Density-matrix conditions for a C₉H₉ radical with one pentagon in the Hubbard model

The molecule is C₉H₉, with the SMILES [CH2]C1=C(C=C)C(=C)C=C1. Its nine carbons, numbered in that order, have one π orbital each, and the nine bonds are 1–2–3–4–5, 6–7, 8–9, 2–9, 3–6 and 6–8. The Hamiltonian is H = −t Σ hᵢⱼ + U Σ nᵢ↑nᵢ↓, where hᵢⱼ = Σσ (c†ᵢσ cⱼσ + h.c.) hops along a bond. Here t = 1 and U = 3, so energies are in units of t.

We bound E₀, the lowest energy of this finite lattice model with nine π electrons and any spin, by minimizing ⟨H⟩ under conditions that every two-electron density matrix obeys. The dual solutions are verified in interval arithmetic.

Bounds are rounded outwards (lower ones down, upper ones up, after a tiny safety margin that can shift even round values). Gaps, gains and their percentages come from the printed numbers.

The Hückel levels are −2.314, −1.287, −1.247, −0.590, 0, 0.445, 1.074, 1.802 and 2.118, so nine free electrons leave an open shell, with one in the orbital at 0. The best determinant found gives E₀ ≤ −4.937 and a Lanczos vector of spin 1/2 over 15,876 determinants gives E₀ ≤ −5.944, a correlation energy of 1.007.

Averaged over spin rotations and the symmetry (1↔7, 2↔6, 8↔9), the one- and two-electron density matrices have 918 distinct entries, which fix ⟨H⟩ and are tied by ⟨Σnᵢ⟩ = 9 and ⟨c†c(Σnᵢ − 9)⟩ = 0. Condition D asks for ⟨A†A⟩ ≥ 0 for every combination A of products cc, which gives blocks of 45 singlet and 36 triplet pairs. Alone, it lets all 36 electron pairs take the ground state of two electrons with the one-body terms divided by 8. That energy is at least −0.5081 for a singlet and −0.4502 for a triplet, so E₀ ≥ 36×(−0.5081) = −18.2916. This puts 7.69 electrons in one orbital.

Q does the same for c†c†, and G for c†c less a constant, with 81 charge and 81 spin operators. T1 and T2 ask for ⟨A†A + AA†⟩ ≥ 0 with A made of ccc or of c†cc, in which three-electron terms cancel. Here their terms lie on at most two atoms or on one of the 12 connected triples. Symmetry splits the blocks further.

conditions | largest block | seconds | E₀ ≥ | gap/correlation energy
DQ | 27 | 1.2 | −7.741 | 178%
DG | 45 | 3.1 | −6.315 | 37%
DQG | 45 | 3.7 | −6.256 | 31%
DQG + T1 | 52 | 4.6 | −6.162 | 22%
DQG + T2 terms within a bond | 45 | 3.9 | −6.256 | 31%
DQG + T2 terms on any two atoms | 123 | 5.5 | −6.139 | 19%
DQG + T1 + T2 | 162 | 10 | −6.074 | 13%
DQG at Sᶻ = ½, without the spin average | 89 | 40 | −6.185 | 24%

The optima found violate the missing conditions by these lowest eigenvalues, for A with a unit vector of coefficients over distinct products of spin orbitals.

optimum | Q (singlet, triplet) | G (charge, spin) | T1 (spin ½, 3/2) | T2 (spin ½, 3/2)
D | −3.2, −3.2 | −7.0, −27 | −3.0, −2.6 | −17, −17
DQ | imposed | −0.44, −0.44 | −0.10, −0.053 | −0.51, −0.40
DG | −0.058, −0.011 | imposed | −0.034, −0.014 | −0.045, −0.024
DQG | imposed | imposed | −0.014, −0.013 | −0.024, −0.025
DQG + T1 | imposed | imposed | imposed | −0.035, −0.019

A most violated T2 operator at the DQG optimum has 0%, 93% and 7% of its weight on one, two and three atoms. Of the 0.182 that T1 and T2 gain together, T1 alone brings 52% and T2 within bonds 0%. Taking one block out of DQG lowers its unrounded bound by 0.225 for G's spin block, 0.087 for G's charge block, 0.055 for Q's singlets and 0.054 for D's singlets, and by under 0.001 for D's triplets or Q's triplets. Some of the uncertified optimal moments compare with the symmetry-averaged trial state's as follows.

moment | DQ | DQG | all five | trial state
⟨n₂⟩ | 0.999 | 1.000 | 1.000 | 0.998
⟨n₃⟩ | 1.011 | 1.013 | 1.012 | 1.013
⟨n₄⟩ | 1.000 | 0.997 | 0.998 | 0.999
⟨n₅⟩ | 1.003 | 1.000 | 1.000 | 1.002
⟨n₁↑n₁↓⟩ | 0.054 | 0.077 | 0.082 | 0.090
⟨n₂↑n₂↓⟩ | 0.075 | 0.135 | 0.147 | 0.150
⟨n₃↑n₃↓⟩ | 0.069 | 0.124 | 0.139 | 0.148
⟨n₄↑n₄↓⟩ | 0.073 | 0.124 | 0.129 | 0.133
⟨n₅↑n₅↓⟩ | 0.059 | 0.085 | 0.093 | 0.095
⟨h₁₂⟩ | 1.389 | 1.222 | 1.246 | 1.305
⟨h₂₃⟩ | 0.795 | 0.826 | 0.838 | 0.804
⟨h₂₉⟩ | 0.660 | 0.800 | 0.768 | 0.709
⟨h₃₄⟩ | 0.886 | 0.946 | 0.932 | 0.923
⟨h₄₅⟩ | 1.478 | 1.316 | 1.339 | 1.348
⟨S₁·S₂⟩ | −0.850 | −0.385 | −0.379 | −0.396
⟨S₂·S₃⟩ | −0.336 | −0.169 | −0.168 | −0.143
⟨S₂·S₉⟩ | −0.212 | −0.162 | −0.132 | −0.104
⟨S₃·S₄⟩ | −0.417 | −0.228 | −0.216 | −0.200
natural occupation 4 | 1.875 | 1.696 | 1.691 | 1.737
natural occupation 5 | 1.002 | 0.990 | 0.991 | 0.997
natural occupation 6 | 0.125 | 0.328 | 0.332 | 0.279

As U varies, the first three rungs give these lower bounds.

U | best determinant | trial spin | E₀ ≤ | DQ | DG | DQG | last gap/correlation energy
−4 | −21.008 | 1/2 | −22.219 | −144.001 | −23.483 | −23.412 | 99%
1 | −8.699 | 1/2 | −8.868 | −9.365 | −8.938 | −8.923 | 33%
2 | −6.605 | 1/2 | −7.231 | −8.432 | −7.448 | −7.409 | 28%
4 | −3.849 | 1/2 | −4.959 | −7.191 | −5.445 | −5.373 | 37%
8 | −1.983 | 1/2 | −2.836 | −5.723 | −3.424 | −3.359 | 61%
16 | −0.998 | 1/2 | −1.476 | −4.189 | −1.920 | −1.887 | 86%